Magnetization steps of spins 1 on a ring of 4 diamonds

All 12 sites have spin s = 1. H = Σ J Sᵢ·Sⱼ over 20 bonds:
J = 2 on 2–3, 5–6, 8–9, 11–12
J = 1 on 1–2, 1–3, 1–11, 1–12, 2–4, 3–4, 4–5, 4–6, 5–7, 6–7, 7–8, 7–9, 8–10, 9–10, 10–11, 10–12
Bound the lowest energy E(S) of each total spin. With M the total Sᶻ, which M are provably the ground state's in H − hM?

Bounds on E(S) are rounded outwards (lower ones down, upper ones up). Gaps, steps and percentages come from the printed numbers.

The polarized state has E(12) = 16×1 + 4×2 = 24. A magnon Σ uᵢS⁻ᵢ lowers this by ε if εuᵢ = Σⱼ J sⱼ(uᵢ − uⱼ). Here Σⱼ J sⱼ is 4 on every site, which leads to ε(ε − 2)(ε − 4)(ε − 6)⁵(ε² − 6ε + 4)² = 0. The largest ε is 6 (5-fold). With each spin split into 2s spins 1/2, magnons are bosons whose hard cores and SᶻSᶻ repulsion (J > 0) only raise the energy, so E(12 − k) ≥ 24 − 6k, and ε is the saturation field. A mode with this ε has u = 1 on {2} and −1 on {3}, and 0 elsewhere. Others live on {5,6}, {8,9} and {11,12}. No bond joins these sets, so the bound is attained for k ≤ 4, and M jumps by at least 4 at h = 6.

For S = 4, split H − 2M into solvable pieces and their symmetry images, whose minima add up to a lower bound. S(A) sums the spins on the sites A. M′ is a piece's own M:
  0.5 S(1,2,3)² − M′ is least at spin 0: 0.5×0 − 1×0 = 0 [8 images]
Bonds in several pieces get their full J: 2×1 = 2 on 2–3 (and bonds equivalent by symmetry). The pieces' fields total 2×1 = 2 on every site. Subtract the squares' s(s+1) terms, 24. The sum is −24, so at M = S, E(S) ≥ −24 + 2S.

A moment bound minimizes ⟨H⟩ requiring only ⟨O†O⟩ ≥ 0 for spin polynomials O of a given degree (at degree 3, scalars and vectors on connected sites), and that S² acts as S(S+1) in the moments used. From degree 2 it also uses two facts about a sector's lowest state: ⟨[H, Sᵢ·Sⱼ×Sₖ]⟩ = 0, and ⟨[O, [H, O]]⟩ ≥ 0 for O = Σ c Sᵢ·Sⱼ. At S = 4 the sizes are 7 (<0.1 s), 109 (0.1 s) and 312 (0.3 s) moments. Certified bounds on E(S), with the pieces retuned for each S:
S | multiplets | magnons ≥ | pieces ≥ | degree 1 ≥ | degree 2 ≥ | degree 3 ≥ | trial ≤
11 | 11 | 18.000 | 18.000 | 8.999 | 17.249 | 17.846 | 18.000
10 | 66 | 12.000 | 12.000 | 3.499 | 10.999 | 11.777 | 12.000
9 | 274 | 6.000 | 6.000 | −1.501 | 5.249 | 5.840 | 6.000
8 | 869 | 0.000 | 0.000 | −6.001 | −0.001 | −0.001 | 0.000
7 | 2211 | −6.000 | −4.000 | −10.001 | −4.751 | −4.160 | −3.999
6 | 4642 | −12.000 | −8.000 | −13.501 | −9.001 | −8.150 | −7.999
5 | 8162 | −18.000 | −12.000 | −16.501 | −12.750 | −12.058 | −11.999
4 | 12,078 | −24.000 | −16.000 | −19.001 | −16.001 | −16.001 | −15.999
3 | 14,938 | −30.000 | −18.000 | −21.001 | −17.742 | −17.056 | −16.999
2 | 15,026 | −36.000 | −20.000 | −22.501 | −18.893 | −18.095 | −17.999
1 | 11,298 | −42.000 | −22.000 | −23.501 | −19.461 | −18.933 | −18.743
0 | 4213 | −48.000 | −24.000 | −24.001 | −19.485 | −19.364 | −19.336

Relative to the spectrum's width, about 24 + 19.336 = 43.336, the worst gaps to the trial energies are 66% for magnons (at S = 0), 11% for pieces (at S = 0), 21% for degree 1 (at S = 11), 2.3% for degree 2 (at S = 6) and 0.51% for degree 3 (at S = 10).

M = S is lowest wherever its trial energy − hS is below the lower bound − hS′ of every other spin S′. That proves these steps below saturation:
  M = 0 between h = 0 and −18.933 + 19.336 = 0.403
  M = 1 between h = −18.743 + 19.364 = 0.621 and −18.095 + 18.743 = 0.648
  M = 2 between h = −17.999 + 18.933 = 0.934 and −17.056 + 17.999 = 0.943
  M = 4 between h = −15.999 + 17.056 = 1.057 and −12 + 15.999 = 3.999
  M = 8 between h = 0 + 4 = 4 and 6 + 0 = 6
The widest of these, at 1/3 of the full M, spans 49% of the saturation field. The table leaves M = 3, 5, 6 and 7 undecided.